Bounds along a uniform stretch of BHe₂⁷⁺ (line)

Two electrons move in the continuum around fixed nuclei: He(1), B and He(2) lie on a line in that order, with spacing R. In atomic units Ĥ = h₁ + h₂ + 1/r₁₂ + 22/R, with h = −∇²/2 − 2/r_He(1) − 5/r_B − 2/r_He(2), and the last term of Ĥ is the Coulomb energy among the centres. A third electron is also added, with its own h and repulsions. The point group is D∞h, of whose rotations about the z axis only multiples of 45° are used to sort the states. Enclose the lowest singlet, triplet, doublet and quartet at R = 0.5, 0.8 and 1.5, and the two-electron levels between those sizes.

Bounds are rounded outwards (lower ones down, upper ones up), with a²L rounded down and the tangents' coefficients up. Gaps come from the printed numbers.

Certified lower bounds on the lowest few levels of h are:

R | 1σg | 1σu | 2σg | 1πu
0.5 | −20.462 | −10.543 | −7.882 | −8.009
0.8 | −17.521 | −9.006 | −7.767 | −6.955
1.5 | −15.181 | −6.552 | −6.274 | −5.555

The electrons' repulsion is positive, so filling those levels gives a lower bound, called bare. Bazley's bound restores part of the repulsion, by the Cauchy–Schwarz inequality 1/r₁₂ ≥ (Q r₁₂ Q)⁻¹ on a set Q of orbital pairs. Correlated Gaussians give the upper bound. If that lies below Bazley's bound ρ on the next level of the same symmetry (or a later one, if several are treated together), their residual, weighted by the inverse kinetic energy, gives a third lower bound (Temple and Lehmann). The lowest singlet has no node and so is totally symmetric, while for other spins the lower bounds are taken over every symmetry and Gaussians are tried in the likeliest. The leading configurations' weights are uncertified. These first tables omit the Coulomb energy among the centres, and give in brackets the gap to the upper bound as a share of the trial function's mean electron repulsion W.

R | lowest singlet found | W | bare | Bazley | ρ | best enclosure
0.5 | ¹Σg⁺ (1σg)² 99% | 2.919 | −40.924 | −38.072 (7.1%) | −26.789 | [−37.8653172, −37.8652861] (0.0011%)
0.8 | ¹Σg⁺ (1σg)² 98% | 2.803 | −35.042 | −32.341 (9.3%) | −23.931 | [−32.0804239, −32.0803971] (0.00096%)
1.5 | ¹Σg⁺ (1σg)² 98% | 2.813 | −30.362 | −27.634 (9.5%) | −20.567 | [−27.36706417, −27.36705767] (0.00023%)

R | lowest triplet found | W | bare | Bazley | ρ | best enclosure
0.5 | ³Σu⁺ 1σg 1σu over 99% | 1.504 | −31.005 | −29.484 (1.1%) | −24.116 | [−29.4668617, −29.4668262] (0.0024%)
0.8 | ³Σu⁺ 1σg 1σu over 99% | 1.244 | −26.527 | −25.283 (2.8%) | −20.891 | [−25.2484886, −25.2484597] (0.0023%)
1.5 | ³Σu⁺ 1σg 1σu 97% | 0.865 | −21.733 | −20.821 (2.3%) | −18.686 | [−20.801228, −20.800937] (0.034%)

R | lowest doublet found | W | bare | Bazley | ρ | best enclosure
0.5 | ²Σu⁺ | 5.925 | −51.467 | −45.472 (4.4%) | −40.99 | [−45.21466, −45.21006] (0.078%)
0.8 | ²Σu⁺ | 5.208 | −44.048 | −38.840 (6.3%) | −35.04 | [−38.51615, −38.51222] (0.075%)
1.5 | ²Σu⁺ | 4.378 | −36.914 | −32.440 (6.3%) | −30.23 | [−32.306, −32.16277] (3.3%)

R | lowest quartet found | W | bare | Bazley | ρ | best enclosure
0.5 | ⁴Σu⁺ | 3.587 | −39.014 | −35.187 (1.0%) | −32.77 | [−35.15622, −35.14996] (0.17%)
0.8 | ⁴Σu⁺ | 3.034 | −34.294 | −31.207 (1.9%) | −28.651 | [−31.15303, −31.14912] (0.13%)
1.5 | ⁴Σu⁺ | 2.035 | −28.007 | −25.843 (1.3%) | −24.076 | [−25.82216, −25.81698] (0.25%)

R | triplet − singlet with Bazley's bounds | with the best
0.5 | [8.3812861, 8.6051738] | [8.3984244, 8.3984910]
0.8 | [6.7973971, 7.0925403] | [6.8319085, 6.8319642]
1.5 | [6.54605767, 6.833063] | [6.56582967, 6.56612717]

Scaling lengths by R turns R²Ĥ into a kinetic energy plus R times a fixed potential, so for the total energy R²E is concave. At each size a, adding the centres' unrounded energy gives totals L ≤ E ≤ U. Chords of a²L bound R²E from below, and the trial function, of kinetic energy T, gives the tangent a²T + a(U − T)R from above. U is raised by 0.0001, which covers the rounding of T for R ≥ a/2.

a | singlet [L, U] | T | a²L | tangent | halfway to the next size
0.5 | [6.1346, 6.1349] | 23.4480 | 1.5336 | 5.8620 − 8.6565R | E(0.65) ∈ [−1.7, 0.6]
0.8 | [−4.5805, −4.5802] | 21.9905 | −2.9316 | 14.0740 − 21.2565R | E(1.15) ∈ [−12.0, −7.8]
1.5 | [−12.7004, −12.7002] | 22.0167 | −28.5759 | 49.5376 − 52.0753R | —

a | triplet [L, U] | T | a²L | tangent | halfway to the next size
0.5 | [14.5331, 14.5333] | 20.0190 | 3.6332 | 5.0048 − 2.7428R | E(0.65) ∈ [6.0, 7.6]
0.8 | [2.2515, 2.2517] | 16.9703 | 1.4409 | 10.8610 − 11.7748R | E(1.15) ∈ [−4.7, −2.0]
1.5 | [−6.1346, −6.1341] | 14.9201 | −13.8029 | 33.5703 − 31.5813R | —